The order of levels in a sextic potential in three dimensions

(a) A particle in three dimensions has H = −∇² + V with V = r⁶/2 − r⁴ − 2r² (ħ²/2m = 1). Let E(n, ℓ) be the level with n radial nodes and angular momentum ℓ ≥ 0. Place E(1, 0) among the nodeless levels E(0, ℓ).
(b) As in (a), with V = r⁶/2 − 2r⁴ − 2r².

Bounds are rounded outwards (lower ones down, upper ones up). Percentages come from the rounded numbers as printed.

(a) Sector ℓ = 0. Here ∇²ψ = ψ″ + 2ψ′/r, with weight r². Let ξ = P exp(−∫W dr) have one node. States that vanish at ξ's node form a subspace of codimension one, on which Barta's argument works on each side, so E(1, 0) ≥ inf U with U = Hξ/ξ = V + div W − W² + (2WP′ − ∇²P)/P and div W = W′ + 2W/r. W is chosen to cancel the pole, and primes mean d/dr. Take P = r² − 21/16 and W = r³/2 + 109r/224. Then
  2WP′ − ∇²P = 2r⁴ + 109r²/56 − 6 = (2r² + 32/7)(r² − 21/16)
  V + div W − W² = r⁶/4 − 333r⁴/224 + 13207r²/50176 + 327/224
  U = r⁶/4 − 333r⁴/224 + 113559r²/50176 + 193/32
  U − 193/32 = r⁶/4 − 333r⁴/224 + 113559r²/50176 = (1/4)r²(r² − 333/112)² + 1335r²/25088 ≥ 0
so E(1, 0) ≥ 193/32 > 6.03.

Take φ = e^(−r²) and the orthogonal χ = (r² − 3/4)φ. Matrix elements are taken as (g, Hh) = ∫(g′h′ + Vgh). Averaging over the normalized φ², ⟨rⁿ⁺²⟩/⟨rⁿ⟩ = (n + 3)/4, so ⟨r²⟩ = 3/4, ⟨r⁴⟩ = 15/16, ⟨r⁶⟩ = 105/64, ⟨r⁸⟩ = 945/256 and ⟨r¹⁰⟩ = 10395/1024. Then
  (φ, Hφ) = ⟨r⁶/2 − r⁴ + 2r²⟩ = 105/128 − 15/16 + 3/2 = 177/128
  (φ, Hχ) = ⟨r⁸/2 − 11r⁶/8 + 11r⁴/4 − 11r²/2⟩ = 945/512 − 1155/512 + 165/64 − 33/8 = −501/256
  (χ, Hχ) = ⟨r¹⁰/2 − 7r⁸/4 + 121r⁶/32 − 185r⁴/16 + 89r²/8⟩ = 10395/2048 − 6615/1024 + 12705/2048 − 2775/256 + 267/32 = 2379/1024
  ‖χ‖² = ⟨r⁴ − 3r²/2 + 9/16⟩ = 15/16 − 9/8 + 9/16 = 3/8
The Ritz values solve (E − 177/128)(E − 793/128) = 83667/8192, so E(0, 0) ≤ 485/128 − √((77/32)² + 83667/8192) < −0.21 and E(1, 0) ≤ 485/128 + √((77/32)² + 83667/8192) < 7.79.

Sector ℓ = 2, where ψ = r²f(r) times a harmonic and the weight is r⁶. Take f = φ = r³ e^(−3r²/2), so that f′/φ = 3/r − 3r. Averaging over the normalized φ², ⟨rⁿ⁺²⟩/⟨rⁿ⟩ = (n + 13)/6, so ⟨1/r²⟩ = 6/11, ⟨r²⟩ = 13/6, ⟨r⁴⟩ = 65/12 and ⟨r⁶⟩ = 1105/72. Then
  kinetic = ⟨9r² − 18 + 9/r²⟩ = 39/2 − 18 + 54/11 = 141/22
  potential = ⟨r⁶/2 − r⁴ − 2r²⟩ = 1105/144 − 65/12 − 13/3 = −299/144
and E(0, 2) ≤ 141/22 − 299/144 = 6863/1584 < 4.34.

Sector ℓ = 4, where ψ = r⁴f(r) times a harmonic and the weight is r¹⁰. Here H ≥ inf U with U = V + div W − W² and div W = W′ + 10W/r. For W = 2r,
  div W = 22 and W² = 4r²
  U = r⁶/2 − r⁴ − 6r² + 22
  U − 33/4 = r⁶/2 − r⁴ − 6r² + 55/4 = (r² − 8/3)²(r²/2 + 2/3) + (r² − 3)² + 1/108 ≥ 0
so E(0, 4) ≥ 33/4 = 8.25.

So E(0, 2) < E(1, 0) < E(0, 4), with 6.03 ≤ E(1, 0) ≤ 7.79, a width of 25% of its numerical height above E(0, 0). These bounds don't place E(0, 3). Numerically (uncertified), E(1, 0) ≈ 6.614, E(0, 0) ≈ −0.435, E(0, 2) ≈ 4.066, E(0, 3) ≈ 7.364 and E(0, 4) ≈ 11.221.

(b) Sector ℓ = 0. Here ∇²ψ = ψ″ + 2ψ′/r, with weight r². Take P = r² − 13/6 and W = 3r³/5 − 7r/10 + 1/(5r). Then
  2WP′ − ∇²P = 12r⁴/5 − 14r²/5 − 26/5 = (12r²/5 + 12/5)(r² − 13/6)
  V + div W − W² = 7r⁶/50 − 29r⁴/25 + 27r²/100 − 91/50 + 4/(25r²)
  U = 7r⁶/50 − 29r⁴/25 + 267r²/100 + 29/50 + 4/(25r²)
  r²(U − 13/8) = 7r⁸/50 − 29r⁶/25 + 267r⁴/100 − 209r²/200 + 4/25 = (7/50)(r⁴ − 29r²/7 + 7/8)² + (31/1400)(r² − 21/31)² + 4231/99200 ≥ 0
so E(1, 0) ≥ 13/8 > 1.62.

Take φ = r e^(−r²) and the orthogonal χ = (r² − 5/4)φ. Averaging over the normalized φ², ⟨rⁿ⁺²⟩/⟨rⁿ⟩ = (n + 5)/4, so ⟨1/r²⟩ = 4/3, ⟨r²⟩ = 5/4, ⟨r⁴⟩ = 35/16, ⟨r⁶⟩ = 315/64, ⟨r⁸⟩ = 3465/256 and ⟨r¹⁰⟩ = 45045/1024. Then
  (φ, Hφ) = ⟨r⁶/2 − 2r⁴ + 2r² − 4 + 1/r²⟩ = 315/128 − 35/8 + 5/2 − 4 + 4/3 = −799/384
  (φ, Hχ) = ⟨r⁸/2 − 21r⁶/8 + 9r⁴/2 − 21r²/2 + 8 − 5/(4r²)⟩ = 3465/512 − 6615/512 + 315/32 − 105/8 + 8 − 5/3 = −2381/768
  (χ, Hχ) = ⟨r¹⁰/2 − 13r⁸/4 + 249r⁶/32 − 161r⁴/8 + 257r²/8 − 55/4 + 25/(16r²)⟩ = 45045/2048 − 45045/1024 + 78435/2048 − 5635/128 + 1285/32 − 55/4 + 25/12 = 2365/3072
  ‖χ‖² = ⟨r⁴ − 5r²/2 + 25/16⟩ = 35/16 − 25/8 + 25/16 = 5/8
The Ritz values solve (E + 799/384)(E − 473/384) = 5669161/368640, so E(0, 0) ≤ −163/384 − √((53/32)² + 5669161/368640) < −4.68 and E(1, 0) ≤ −163/384 + √((53/32)² + 5669161/368640) < 3.84.

Sector ℓ = 3, where ψ = r³f(r) times a harmonic and the weight is r⁸. Take f = φ = r⁴ e^(−3r²/2), so that f′/φ = 4/r − 3r. Averaging over the normalized φ², ⟨rⁿ⁺²⟩/⟨rⁿ⟩ = (n + 17)/6, so ⟨1/r²⟩ = 2/5, ⟨r²⟩ = 17/6, ⟨r⁴⟩ = 323/36 and ⟨r⁶⟩ = 2261/72. Then
  kinetic = ⟨9r² − 24 + 16/r²⟩ = 51/2 − 24 + 32/5 = 79/10
  potential = ⟨r⁶/2 − 2r⁴ − 2r²⟩ = 2261/144 − 323/18 − 17/3 = −1139/144
and E(0, 3) ≤ 79/10 − 1139/144 = −7/720 < −0.009.

Sector ℓ = 5, where ψ = r⁵f(r) times a harmonic and the weight is r¹². Here H ≥ inf U with U = V + div W − W² and div W = W′ + 12W/r. For W = 8r³/15 + 1/(6r),
  div W = 8r² + 11/(6r²) and W² = 64r⁶/225 + 8r²/45 + 1/(36r²)
  U = 97r⁶/450 − 2r⁴ + 262r²/45 + 65/(36r²)
  r²(U − 27/5) = 97r⁸/450 − 2r⁶ + 262r⁴/45 − 27r²/5 + 65/36 = (97/450)(r⁴ − 450r²/97 + 5/2)² + (24/275)(r² − 55/24)² + 8641r⁴/480150 ≥ 0
so E(0, 5) ≥ 27/5 = 5.4.

So E(0, 3) < E(1, 0) < E(0, 5), with 1.62 ≤ E(1, 0) ≤ 3.84, a width of 29% of its numerical height above E(0, 0). These bounds don't place E(0, 4). Numerically (uncertified), E(1, 0) ≈ 2.254, E(0, 0) ≈ −5.397, E(0, 3) ≈ −0.361, E(0, 4) ≈ 2.544 and E(0, 5) ≈ 5.949.